Sums of squares for a spin-½ chain with XXZ, ZXX, XZ, ZX and Z terms

Each site n ∈ ℤ has a spin ½, with Pauli matrices Xₙ, Yₙ, Zₙ, and

H = Σₙ [XₙXₙ₊₁Zₙ₊₂ + ZₙXₙ₊₁Xₙ₊₂ − 1.5 (XₙZₙ₊₁ + ZₙXₙ₊₁) − Zₙ].

Bound the ground-state energy per site, e, by writing H as a constant plus squares.

Bounds are rounded outwards (lower ones down, upper ones up). Gaps come from the printed numbers.

Term by term, e ≥ −6. Anticommuting terms do better, with a term shared among its translates where that helps: (X₁X₂Z₃ − 1.5X₁Z₂ − Z₁)² = 4.25 and (Z₁X₂X₃ − 0.75Z₂X₃ − 0.75Z₃X₄)² = 2.125, so e ≥ −√4.25 − √2.125 ≥ −3.520.

A square A†A has a nonnegative mean, and a Pauli string's lies in [−1, 1]. Write ≃ for equality once summed over translates.
A = 5 − 2Z₃ − 3Z₂X₃ − 3Z₃X₄ + 2Z₁X₂X₃ + 2Z₂X₃X₄ has A†A = 55 − 20Z₃ − 30Z₂X₃ − 30Z₃X₄ + 20Z₁X₂X₃ + 20Z₂X₃X₄ ≃ 55 − 20Z₁ − 60Z₁X₂ + 40Z₁X₂X₃.
B = 5 − 2Z₂ − 3X₁Z₂ − 3X₂Z₃ + 2X₁X₂Z₃ + 2X₂X₃Z₄ has B†B = 55 − 20Z₂ − 30X₁Z₂ − 30X₂Z₃ + 20X₁X₂Z₃ + 20X₂X₃Z₄ ≃ 55 − 20Z₁ − 60X₁Z₂ + 40X₁X₂Z₃.
The summand of H is then ≃ 0.025 A†A + 0.025 B†B − 2.75, so e ≥ −2.75.

A better choice:
C = 11 − 3Z₃ + X₂X₃ − 6Z₂X₃ − 6Z₃X₄ + 3Z₁X₂X₃ + 3Z₂X₃X₄ + 2Z₃X₄X₅ has C†C = 225 + 6Z₁ − 66Z₃ − 24X₅ + 22X₂X₃ − 132Z₂X₃ − 132Z₃X₄ − 12X₄X₅ + 66Z₁X₂X₃ + 66Z₂X₃X₄ + 44Z₃X₄X₅ ≃ 225 − 24X₁ − 60Z₁ + 10X₁X₂ − 264Z₁X₂ + 176Z₁X₂X₃.
D = 9 − 3Z₃ − 5X₂Z₃ − 5X₃Z₄ − X₁Z₃ + 2X₁X₂Z₃ + 3X₂X₃Z₄ + 3X₃X₄Z₅ has D†D = 163 − 14X₁ − 4X₂ − 54Z₃ − 2X₁X₂ − 90X₂Z₃ − 90X₃Z₄ − 18X₁Z₃ + 36X₁X₂Z₃ + 54X₂X₃Z₄ + 54X₃X₄Z₅ ≃ 163 − 18X₁ − 54Z₁ − 2X₁X₂ − 180X₁Z₂ − 18X₁Z₃ + 144X₁X₂Z₃.
E = 3 + 6X₂ + 3iY₂ − 4Z₃ + 3iX₁Y₂ + X₂X₃ − 2X₂Z₃ + X₁Z₃ + 2X₁X₂Z₃ has E†E = 89 + 2X₁ + 56X₂ − 36Z₂ + 12X₃ − 48Z₃ − 20X₁X₂ − 36X₁Z₂ + 6X₂X₃ − 60X₂Z₃ − 6Z₂X₃ + 30X₁Z₃ + 24X₁X₂Z₃ − 6X₁Z₂X₃ ≃ 89 + 70X₁ − 84Z₁ − 14X₁X₂ − 96X₁Z₂ − 6Z₁X₂ + 30X₁Z₃ + 24X₁X₂Z₃ − 6X₁Z₂X₃.
The summand of H is then ≃ 0.0056 C†C + 0.00631 D†D + 0.0038 E†E − 2.62673 − 0.01802 X₁ − 0.00406 Z₁ + 0.00982 X₁X₂ + 0.0006 X₁Z₂ + 0.0012 Z₁X₂ − 0.00042 X₁Z₃ + 0.00016 X₁X₂Z₃ + 0.0228 X₁Z₂X₃ + 0.0144 Z₁X₂X₃, so e ≥ −2.69821, after subtracting the sizes of the leftover strings.

Matrix-product states of bond dimension χ give e ≤ −2.391 (χ = 2), −2.412 (χ = 4) and −2.415 (χ = 8 to 32). From its unrounded means, the best has ⟨C†C⟩ = 22.3, ⟨D†D⟩ = 12 and ⟨E†E⟩ = 5.3. With their weights these contribute 0.125 + 0.076 + 0.020 = 0.221 to its excess of about 0.283 over −2.69821, and the leftover strings the rest. The best product state found has −2.231, which puts the correlation energy at about 0.184. Gaps to −2.415 below are fractions of that.

A semidefinite program finds the best squares built from all strings, of limited length, in a window of sites, with leftover terms of H bounded by their size:

most factors | most sites spanned | window | strings | e ≥ | gap | time
1 | 1 | 4 | 13 | −5.126 | 15× | 0.02 s
1 | 1 | 12 | 37 | −5.124 | 15× | 0.04 s
2 | 2 | 4 | 40 | −2.634 | 119% | 0.04 s
2 | 2 | 10 | 112 | −2.565 | 82% | 0.4 s
2 | 3 | 6 | 100 | −2.478 | 34% | 0.3 s
3 | 3 | 4 | 112 | −2.540 | 68% | 0.2 s
3 | 3 | 6 | 208 | −2.448 | 18% | 3 s
2 | 3 | 10 | 184 | −2.455 | 22% | 3 s

So −2.448 ≤ e ≤ −2.415. The lower bound comes from the row (3, 3, 6), by a separate certificate that is not printed. The row (2, 3, 6) falls from −2.478 to −2.496 when the squares may not use Zₙ anywhere, −2.492 without Xₙ, −2.492 without XₙXₙ₊₁, −2.485 without ZₙYₙ₊₁, −2.485 without YₙZₙ₊₁, −2.483 without ZₙZₙ₊₁, −2.483 without XₙZₙ₊₁ and −2.483 without ZₙXₙ₊₁. Other strings, which it uses no more than these, were not tested.

uncertified mean | best row's optimum | trial state
XₙXₙ₊₁Zₙ₊₂ | −0.239 | −0.174
ZₙXₙ₊₁Xₙ₊₂ | −0.239 | −0.174
XₙZₙ₊₁ | 0.492 | 0.473
ZₙXₙ₊₁ | 0.492 | 0.473
Zₙ | 0.493 | 0.648
Xₙ | 0.109 | 0.243
XₙXₙ₊₁ | −0.180 | −0.245
XₙZₙ₊₂ | 0.118 | 0.107
XₙZₙ₊₁Xₙ₊₂ | −0.102 | 0.088